Temple's bound or Lehmann's? 7 electrons in 6 orbitals of the radical [CH]=CCl with its C1–C2 bond stretched to 3.00 Å

The radical C₂H₂Cl (SMILES [CH]=CCl, with its heavy atoms numbered from the left), with its C1–C2 bond stretched from 1.27 to 3.00 Å. It lies in the xy plane. We keep 7 electrons in 6 atom-centred combinations of ROHF/def2-SVP orbitals of the doublet, and freeze the other 24. They are 1 = sp(C1), 2 = pz(Cl), 3 = pz(C1), 4 = pz(C2), 5 = sp(C2), 6 = p(C1).
H = Σ h_pq E_pq + ½ Σ (pq|rs) (E_pq E_rs − δ_qr E_ps), where E_pq = a†_p↑ a_q↑ + a†_p↓ a_q↓. It is defined by these rounded integrals, in millihartree, with h_pq = h_qp and (pq|rs) = (qp|rs) = (rs|pq). Any others are small, and are set to zero.
h11 = −2322, h22 = −1882, h33 = −1967, h44 = −1968, h55 = −2136, h66 = −2033, h15 = −29, h16 = −58, h23 = −11, h24 = −70, h34 = 35, h56 = −13
(11|11) = 628, (11|22) = 130, (11|33) = 519, (11|44) = 195, (11|55) = 221, (11|66) = 551, (22|22) = 538, (22|33) = 123, (22|44) = 260, (22|55) = 262, (22|66) = 124, (33|33) = 542, (33|44) = 175, (33|55) = 193, (33|66) = 517, (44|44) = 564, (44|55) = 510, (44|66) = 175, (55|55) = 611, (55|66) = 196, (66|66) = 611
(13|13) = 86, (16|16) = 92, (24|24) = 3, (25|25) = 3, (34|34) = 2, (36|36) = 29, (45|45) = 48
(11|15) = 2, (11|23) = 5, (11|34) = −13, (11|56) = −3, (22|15) = −4, (22|16) = 10, (22|34) = −2, (33|16) = 2, (33|23) = 5, (33|34) = −14, (33|56) = −5, (44|15) = −8, (44|16) = 15, (44|23) = 3, (44|34) = −16, (44|56) = −2, (55|15) = −8, (55|16) = 21, (55|23) = 2, (55|24) = −3, (55|34) = −14, (55|56) = −2, (66|16) = 2, (66|23) = 5, (66|34) = −14, (66|56) = −6
(13|14) = −2, (13|45) = 4, (14|45) = −2, (25|45) = −3

The aim is a narrow proved window on the lowest doublet level of one symmetry. The exact low levels and their states were computed first, by diagonalization. No proof relies on them, but they were used to pose the problem, and help to choose the symmetry, where to start, which bounds to try or keep and when to stop. A ket such as |220uud⟩ is the normalized, spin-adapted configuration with those occupations n1, n2, …, where u and d are single electrons that raise and lower the running spin by ½ (Condon–Shortley phases, creators in orbital order). Numbers are shown rounded, so 0.00 need not be exactly zero, and bounds are rounded outwards. Any number whose inputs aren't all shown comes from unrounded values, and a list of the lowest or largest may stop within a tie.

Setting up
Every term of H conserves the parity of n2 + n3 + n4. E₁ ≤ E₂ ≤ … are the levels of H on the 105 doublet configurations of 7 electrons with n2 + n3 + n4 odd.
Measure energies from ⟨220uud|H|220uud⟩ = −8898. The mean field of |220uud⟩, F_pq = h_pq + Σ_r n_r [(pq|rr) − ½(pr|rq)], has F11 = −513, F22 = −441, F33 = 100.5, F44 = −118, F55 = −185.5, F66 = −98.5, F15 = −46, F23 = 9, F24 = −71.5, F34 = −29 and F56 = −25, with the rest at most 1 in size.
The lowest diagonal energies:
  |220uud⟩ at 0, |22u020⟩ at 58, |220udu⟩ at 96, |22u200⟩ at 197, |u22du0⟩ at 232

A trial state for E₁
Let ψ be the normalized lowest state in a trial space of selected configurations, with the mean μ (an upper bound), the residual r = (H − μ)ψ and the variance σ² = |r|². Select |220uud⟩. Then μ = 0.0 and σ² = 17800. Adding a configuration f, with residual r and Δ = H_ff − μ, should lower μ by the second-order gain √(Δ²/4 + r²) − Δ/2 ≈ r²/Δ. Each addition cancels its share of σ², but brings new residuals.
Candidates to add:
  |220u20⟩: r = −28, Δ = 352, gain 2.2, share 4%
  |2u02ud⟩ (pz(Cl) → pz(C2)): r = 73, Δ = 369, gain 14, share 30%
  |u20u2d⟩ (sp(C1) → sp(C2)): r = −51, Δ = 528, gain 4.9, share 15%
  |022uud⟩ (sp(C1)² → pz(C1)²): r = 86, Δ = 493, gain 15, share 42%
Add |2u02ud⟩, |u20u2d⟩ and |022uud⟩, the best three of these for μ. Then μ = −32.0 and σ² = 3650. If the first level is E and the second is at least β > μ, then ⟨(H − E)(H − β)⟩ ≥ 0 gives Temple's bound E ≥ μ − σ²/(β − μ), whose last term is the loss.

How many states to follow
The eigenvalues θ₁ ≤ θ₂ ≤ … of H in a trial space of selected configurations (Ritz values) bound the levels from above. Their unit vectors φ_k, with the largest coefficient positive, have residuals r_k = (H − θ_k)φ_k outside that space. Select |220uud⟩, |22u020⟩, |220udu⟩, |2u02ud⟩, |u20u2d⟩, |022uud⟩, |2uud20⟩ and |02u022⟩. Their matrix's lower triangle:
  |220uud⟩: 0
  |22u020⟩: 0, 58
  |220udu⟩: 0, 0, 96
  |2u02ud⟩: 73, 0, 0, 369
  |u20u2d⟩: −51, 0, 0, 0, 528
  |022uud⟩: 86, 0, 0, 0, 0, 493
  |2uud20⟩: 0, 89.41, 0, 0, 0, 0, 329.5
  |02u022⟩: 0, 92, 0, 0, 0, 0, 0, 548
The lowest Ritz values are −32.02, 16.53, 96.0 and 353.1, and |r₁|² = 3650. As no β can pass θ₂, Temple's bound for φ₁ must lose at least 3650/48.55 = 75. Lehmann's bound is Temple's for m states at once. If level m + 1 is at least β > θ_m, then levels 1 to m are at least the eigenvalues, in order, of the matrix L_kl = θ_k δ_kl − r_k·r_l/√((β − θ_k)(β − θ_l)).
Up to E₅, the exact levels have gaps of over 25 above E₁, E₂ and E₃. A proof was sought for those above E₁ and E₂. To show Lehmann's bound, the gap above E₂ was picked. For comparison, first follow one state.

A lower bound on E₂
The bootstrap with a penalty was tried first, without success. Gershgorin's theorem, with positive weights w, comes from a square (w_g c_f ± w_f c_g)² in the amplitudes of each two coupled configurations. Outside a chosen model space, it puts H above the diagonal matrix G_f = H_ff − R_f/w_f, with R_f = Σ |H_fg| w_g over the others outside. If the model space has m configurations, then by min-max level m + 1 is at least the lowest row G_f.
Take |220uud⟩ as the model space. Equal weights give:
  |22u020⟩: 58 − (92 to |02u022⟩ + 89 to |2uud20⟩ + 52 to |2udu20⟩ + 155.4 to 13 others) = −330.4
  |220udu⟩: 96 − (86 to |022udu⟩ + 67 to |2u02du⟩ + 47 to |u20d2u⟩ + 87 to 7 others) = −191
The other 102 rows are at least −126. So E₂ ≥ −331. No weights can lift every row above a configuration's second-order energy, the lowest root of t = H_ff − Σ H_fg²/(H_gg − t), since each neighbour g needs w_g ≥ |H_fg| w_f/(H_gg − t). The lowest root, for |22u020⟩, is t = 58 − 89²/(329.5 − t) − 92²/(548 − t) − 48²/(197 − t) − … = −6. The true limit for weights is −18 (computed), the lowest level outside the model space if every coupling is made negative. To reach a target t, start at w = 1 and keep raising each weight to the first whole number above R_f/(H_ff − t).
Take the target t = −25, which bisection finds to be the highest multiple of 5 that weights of up to 200 reach. 13 rows fall short, the worst needing 388/83 = 4.7 for |22u020⟩, 287/121 = 2.4 for |220udu⟩ and 392/291.5 = 1.3 for |u2u02d⟩. The weights settle at 61 for |22u020⟩; 20 for |2uud20⟩; 18 for |22u200⟩; 12 for |2udu20⟩ and |02u022⟩; 2 to 8 for 46 more; 1 elsewhere. For example:
  |22u020⟩: 58 − (89·20 to |2uud20⟩ + 92·12 to |02u022⟩ + 2163 to 14 others)/61 = −25
  |2uud20⟩: 329.5 − (89.4·61 to |22u020⟩ + 92·5 to |0uud22⟩ + 1008 to 14 others)/20 = −17
So E₂ ≥ −25.

A trial state for E₁
Select |220uud⟩, |22u020⟩, |220udu⟩, |2u02ud⟩, |u20u2d⟩, |022uud⟩, |2uud20⟩ and |02u022⟩. Then μ = −32.0 and σ² = 3650. Here ψ = 0.97|220uud⟩ − 0.18|2u02ud⟩ − 0.16|022uud⟩ + 0.09|u20u2d⟩. With β = −25, E₁ ≥ −32.02 − 3650/7.02 = −552.
Now follow two states.

A lower bound on E₃
The bootstrap with a penalty was tried first, without success.
Take |220uud⟩ and |22u020⟩ as the model space. Equal weights give:
  |220udu⟩: 96 − (86 to |022udu⟩ + 67 to |2u02du⟩ + 47 to |u20d2u⟩ + 87.1 to 7 others) = −191.1
  |22u200⟩: 197 − (92 to |02u202⟩ + 60 to |u2u2d0⟩ + 35 to |u2d2u0⟩ + 61 to 9 others) = −51
  |u2u02d⟩: 266.5 − (84 to |uuud2d⟩ + 54.6 to |u2d02u⟩ + 52 to |uduu2d⟩ + 195 to 9 others) = −119
The other 100 rows are at least −111. So E₃ ≥ −192. The lowest root, for |220udu⟩, is t = 96 − 67²/(375 − t) − 86²/(589 − t) − 47²/(436 − t) − … = 58. The true limit for weights is 51 (computed).
Take the target t = 20, which bisection finds to be the highest multiple of 10 that weights of up to 10 reach. 15 rows fall short, the worst needing 287/76 = 3.8 for |220udu⟩, 248/177 = 1.4 for |22u200⟩ and 385/246.5 = 1.6 for |u2u02d⟩. The weights settle at 9 for |220udu⟩; 4 for |u2u02d⟩ and |u2d02u⟩; 2 to 3 for 27 more; 1 elsewhere. For example:
  |220udu⟩: 96 − (67·3 to |2u02du⟩ + 86·2 to |022udu⟩ + 303 to 8 others)/9 = 21
  |u2u02d⟩: 266.5 − (84·3 to |uuud2d⟩ + 55·4 to |u2d02u⟩ + 419 to 10 others)/4 = 44
So E₃ ≥ 20.

Trial states for E₁
Select |220uud⟩, |22u020⟩, |220udu⟩, |2u02ud⟩, |u20u2d⟩, |022uud⟩, |2uud20⟩ and |02u022⟩, and follow two states. Then θ = (−32.0, 16.5) and |r|² = (3650, 8800). Here φ₁ = 0.97|220uud⟩ − 0.18|2u02ud⟩ − 0.16|022uud⟩ + 0.09|u20u2d⟩; φ₂ = 0.95|22u020⟩ − 0.27|2uud20⟩ − 0.16|02u022⟩. With β = 20, L11 = −32.0 − 3650/52.0 = −102, L22 = 16.5332 − 8798.8/3.4668 = −2521.5 and L12 = −1350/√(52.0·3.4668) = −100. Its eigenvalues give E₁ ≥ −2530 and E₂ ≥ −98. From here, aim for a window of at most 10 on E₁.
Large residuals:
  |22u200⟩: H_ff = 197, r₁ = 0, r₂ = 0.95·48 + 0.27·3.7 = 47
  |22u0ud⟩: H_ff = 379.5, r₁ = −21, r₂ = −0.95·32 = −30
  |22u0du⟩: H_ff = 350.5, r₁ = 0, r₂ = 0.95·18 = 17
  |220u20⟩: H_ff = 352, r₁ = −0.968·28 − 0.088·23 = −29, r₂ = −20
  |220u02⟩: H_ff = 526, r₁ = −0.968·33 = −32, r₂ = 0
  |2udu20⟩: H_ff = 324.5, r₁ = 0, r₂ = 0.95·52 − 0.27·0.87 = 49
  |20u220⟩: H_ff = 1176, r₁ = 0, r₂ = −0.27·89 + 0.95·3 = −21
  |0uud22⟩: H_ff = 791.5, r₁ = 0, r₂ = −0.271·92 − 0.164·89 = −40
This step's goal is to bring the window on E₁ below 9.2. Steps of up to six configurations were tried, but the best of each size falls short of that, so settle for a smaller one. Add all but |22u0du⟩, |220u20⟩ and |220u02⟩, the best five of these for the window on E₁. Then θ = (−33.1, −6.4) and |r|² = (3460, 2990). With β = 20, L11 = −33.1 − 3460/53.1 = −98, L22 = −6.4 − 2990/26.4 = −120 and L12 = −944/√(53.1·26.4) = −25. Its eigenvalues give E₁ ≥ −137 and E₂ ≥ −82.
Large residuals:
  |22u0du⟩: H_ff = 350.5, r₁ = 2.3, r₂ = 18
  |220u20⟩: H_ff = 352, r₁ = −30, r₂ = −19
  |220u02⟩: H_ff = 526, r₁ = −32, r₂ = 1.8
  |2uudud⟩: H_ff = 474, r₁ = 13, r₂ = 15
  |u2u2d0⟩: H_ff = 493, r₁ = −0.77, r₂ = −15
  |02u202⟩: H_ff = 707, r₁ = −1.4, r₂ = −28
  |0u22ud⟩: H_ff = 834, r₁ = −27, r₂ = 1.6
  |0udu22⟩: H_ff = 786.5, r₁ = −1.1, r₂ = −22
This step's goal is to bring the window on E₁ below 9.2. Steps of up to six configurations were tried, but the best of each size falls short of that. Add all but |22u0du⟩ and |u2u2d0⟩, the best six of these for the window on E₁. Then θ = (−38.6, −9.5) and |r|² = (1160, 1380). With β = 20, L11 = −38.61 − 1157/58.6 = −58.35, L22 = −9.5 − 1379/29.5 = −56.25 and L12 = −481/√(58.6·29.5) = −11.6. Its eigenvalues give E₁ ≥ −69.0 and E₂ ≥ −45.7. Choosing by |r₂| gives θ = (−36.0, −10.9), |r|² = (2670, 938), E₁ ≥ −84.3.
The largest |r| are 18 on |22u0du⟩, 16 on |u2u2d0⟩ and 16 on |uu022d⟩. Totals above each cut:
  above 10: eight configurations, gain 1.1, 1.7, share 80%, 57%
  above 5: 19 configurations, gain 1.5, 2.6, share 94%, 92%
  above 3: 25 configurations, gain 1.5, 2.7, share 98%, 96%
Here the gains are second-order estimates, and the shares are parts of |r|², for each state in turn. This step's goal is to bring the window on E₁ below 9.2. Of the cuts on |r| that were tried (10 and 5), take the highest that meets the goal. Add all above 10, and then any whose new residuals are above it, which takes the trial space from 19 to 28 configurations. Then θ = (−39.8, −11.5) and |r|² = (311, 678). With β = 20, L11 = −39.8 − 311/59.8 = −45.0, L22 = −11.53 − 678/31.53 = −33.03 and L12 = −223/√(59.8·31.53) = −5.14. Its eigenvalues give E₁ ≥ −47.0 and E₂ ≥ −31.2.

Result
Here φ₁ = 0.95|220uud⟩ − 0.18|2u02ud⟩ − 0.16|022uud⟩ + 0.12|22u020⟩ + …; φ₂ = 0.89|22u020⟩ − 0.26|2uud20⟩ − 0.24|22u200⟩ − 0.16|02u022⟩ + ….
So E₁ lies in [−47, −39.8], a window of 7.2. Also E₂ lies in [−25, −11.5]. Diagonalization gives E₁ = −40.4, E₂ = −12.8 and E₃ = 54 (computed). Even with the exact E₂ as β, Temple's bound for φ₁ would lose 311/27 = 12.